Error bounds on the spatial extent of the nitronium ion

The nitronium ion, NO₂⁺, is linear, in the order O–N–O along z. It has O–N = 1.12 Å. Ĥ is the Coulomb Hamiltonian of 12 electrons (10 more are frozen) in 10 orbitals: 4σg² 1πu⁴ 3σu² 1πg⁴ of Hartree–Fock (RHF) in cc-pVDZ, and the 4 virtual combinations closest to the STO-3G space. Its rounded integrals define a finite-basis problem, not the continuum one. Energies are in mEh, with totals counted from E(RHF) = −203.699 Eh. The Fock levels are 4σg −1273 (88% on O), 1πu −1198 (51% on N), 3σu −1180 (90% on O), 1πg −925 (100% on O), 2πu −211 (51% on O), 5σg 78 (54% on O) and 4σu 822 (53% on O). Percentages are uncertified weights of orbitals on sets of like atoms and, below, of vectors in excitations i → a of the RHF determinant (only the largest are listed).

ψ is the lowest of 1844 ¹Ag states (in D₂h), and A is the spatial extent, Σr² over the 12 active electrons, about the centre of nuclear charge (in a₀²). Operators are projected on these states. Enclose ⟨A⟩ in ψ from the means E, a and standard deviations σ, Δ of Ĥ, A in trial states φ: Ritz vectors in the Hartree–Fock determinant's Krylov spaces. A sharp floor under the second level may be used. Bounds are rounded outwards. Widths are taken from the printed bounds; other table entries, intermediate steps and diagnostics use unrounded values.

As an exception, ratios quoted in the text come from the printed numbers. Bounds on sin θ are rounded up, and the worst-case cos θ down.

The one-electron matrix of A has the rounded eigenvalues 1.99 (×2), 2.15, 2.74, 6.03 (×2), 6.08 (×2), 8.04, 8.24. Filling the unrounded ones from either end with 6 pairs gives A₋ = 41.8 ≤ A ≤ A₊ = 81. Shell by shell, RHF gives 2×7.251 (4σg) + 4×3.963 (1πu) + 2×7.239 (3σu) + 4×6.031 (1πg) ≈ 68.96. The determinant's Δ² = 4×2.04² (1πu → 2πu) + 2×2.11² (4σg → 5σg) + 2×2.02² (3σu → 4σu) ≈ 5.81², and its σ² = 593² is 31% 1πg² → 2πu², 22% 1πu² → 2πu² and 14% 3σu 1πg → 2πu 5σg. The second ¹Ag level (71% 1πu → 2πu), rounded down, is β = 302. A verified Cholesky factorization of Ĥ − β plus a rank-one term proves that only ψ lies below it (this step needs the whole matrix, and is not timed below).

Write ψ = φ cos θ + χ sin θ, with χ ⊥ φ. Any admixture of levels above β adds to the spread of φ's energy, so (Temple, Eckart) tan θ ≤ σ/(β − E), which for Krylov 2 is 299.2/(302 + 152.4): at worst, sin θ = 0.5500 and cos θ = 0.8351. If B ⪰ 0 has mean b in φ, Cauchy–Schwarz gives ⟨B⟩ ≥ ⟨ψ|B|φ⟩²/b ≥ (b cos θ − Δ sin θ)²/b for a positive bracket (Weinhold). Here a = 68.74 and Δ = 4.821. For B = A − 41.8 the bracket is 26.94×0.8351 − 4.821×0.5500 = 19.85, so ⟨A⟩ ≥ 41.8 + 19.85²/26.94 ≈ 56.4. For B = 81 − A the bracket is 12.26×0.8351 − 4.821×0.5500 = 7.59, so ⟨A⟩ ≤ 81 − 7.59²/12.26 ≈ 76.4.

The same steps for each trial state, with the milliseconds taken to find it, give:
φ | dimension | ms | E | σ | a | Δ | sin θ ≤ | lower | upper
RHF | 1 | <0.1 | 0.0 | 593 | 68.96 | 5.81 | 0.892 | 43.6 | A₊
Krylov 2 | 2 | 3 | −152.4 | 299 | 68.74 | 4.82 | 0.550 | 56.4 | 76.4
Krylov 4 | 4 | 6 | −187.0 | 103 | 68.46 | 4.67 | 0.206 | 65.4 | 70.8
Krylov 6 | 6 | 8 | −190.4 | 42.8 | 68.34 | 4.72 | 0.0867 | 67.3 | 69.3
Krylov 8 | 8 | 10 | −191.0 | 17.6 | 68.27 | 4.72 | 0.0357 | 67.90 | 68.62
Krylov 12 | 12 | 14 | −191.1 | 2.85 | 68.24 | 4.71 | 0.00578 | 68.18 | 68.30
Krylov 16 | 16 | 19 | −191.1 | 0.337 | 68.244 | 4.70 | 0.000685 | 68.237 | 68.251
Krylov 24 | 24 | 28 | −191.1 | 0.00746 | 68.24414 | 4.70 | 1.52×10⁻⁵ | 68.24399 | 68.24429

The RHF value, 68.9554203, is first excluded by Krylov 8, and Krylov 24 proves that correlation in this space lowers ⟨A⟩ by 0.71113 to 0.71144 a₀². The width at Krylov 24 is 0.042% of 0.711, the distance from RHF's 68.955 to the uncertified true 68.244.

Diagonalization (uncertified) gives E₀ = −191.12 and ⟨A⟩ = 68.244139, and locates the slack. For some of the trial states, the table compares the bound on sin θ that an exact E₀ would allow with the true value, and then shows what the error χ is made of and how much it changes ⟨A⟩:
φ | E − E₀ | Eckart's √((E − E₀)/(β − E₀)) | true sin θ | χ | unsigned cosine of χ and (A − a)φ | linear term, sin 2θ ⟨χ, Aφ⟩ | ⟨A⟩ − a
Krylov 2 | 39 | 0.29 | 0.17 | 42% doubles | 0.30 | −0.47 | −0.49
Krylov 4 | 4.1 | 0.092 | 0.059 | 41% singles | 0.38 | −0.21 | −0.22
Krylov 6 | 0.71 | 0.039 | 0.026 | 56% singles | 0.37 | −0.090 | −0.092
Krylov 8 | 0.13 | 0.017 | 0.011 | 59% singles | 0.24 | −0.025 | −0.025
Krylov 12 | 0.0029 | 0.0025 | 0.0016 | 45% doubles | 0.32 | 0.0048 | 0.0048

At Krylov 4, the bound on sin θ is 3.5 times the truth: it allows for an error only 493 above E₀, while the root-mean-square excitation is 1740.

With Krylov 24's sin θ ≤ 1.52×10⁻⁵, other observables are bounded too:
observable | range | RHF | a | Δ | lower | upper
quadrupole moment Θ_zz, ½Σq(3z² − r²) over all charges q, about the centre of nuclear charge (in ea₀²) | [−14.9, 27.5] | 0.7375 | 1.40371 | 5.25 | 1.40354 | 1.40387
inverse-distance sum at N, Σ1/r over the active electrons, with r measured from the N nucleus (in a₀⁻¹) | [5.16, 10.16] | 6.7969 | 6.902982 | 0.638 | 6.902962 | 6.903002

Varying O–N, with new orbitals, Krylov 24 gives:
O–N | β − E | σ | sin θ ≤ | range | a | Δ | lower | upper
1.00 Å | 682 | 0.00292 | 4.28×10⁻⁶ | [36.6, 69.6] | 59.813285 | 3.80 | 59.813252 | 59.813318
1.12 Å | 493 | 0.00746 | 1.52×10⁻⁵ | [41.8, 81] | 68.24414 | 4.70 | 68.24399 | 68.24429
1.30 Å | 311 | 0.0281 | 9.04×10⁻⁵ | [50.3, 99.7] | 80.6676 | 6.01 | 80.6665 | 80.6688
1.50 Å | 195 | 0.238 | 0.00123 | [60.2, 122.9] | 95.124 | 7.15 | 95.106 | 95.142
1.80 Å | 39 | 5.24 | 0.132 | [76.6, 164.3] | 121.4 | 8.14 | 118.5 | 124.3

So ⟨A⟩ rises at each step from 1.00 Å to 1.80 Å.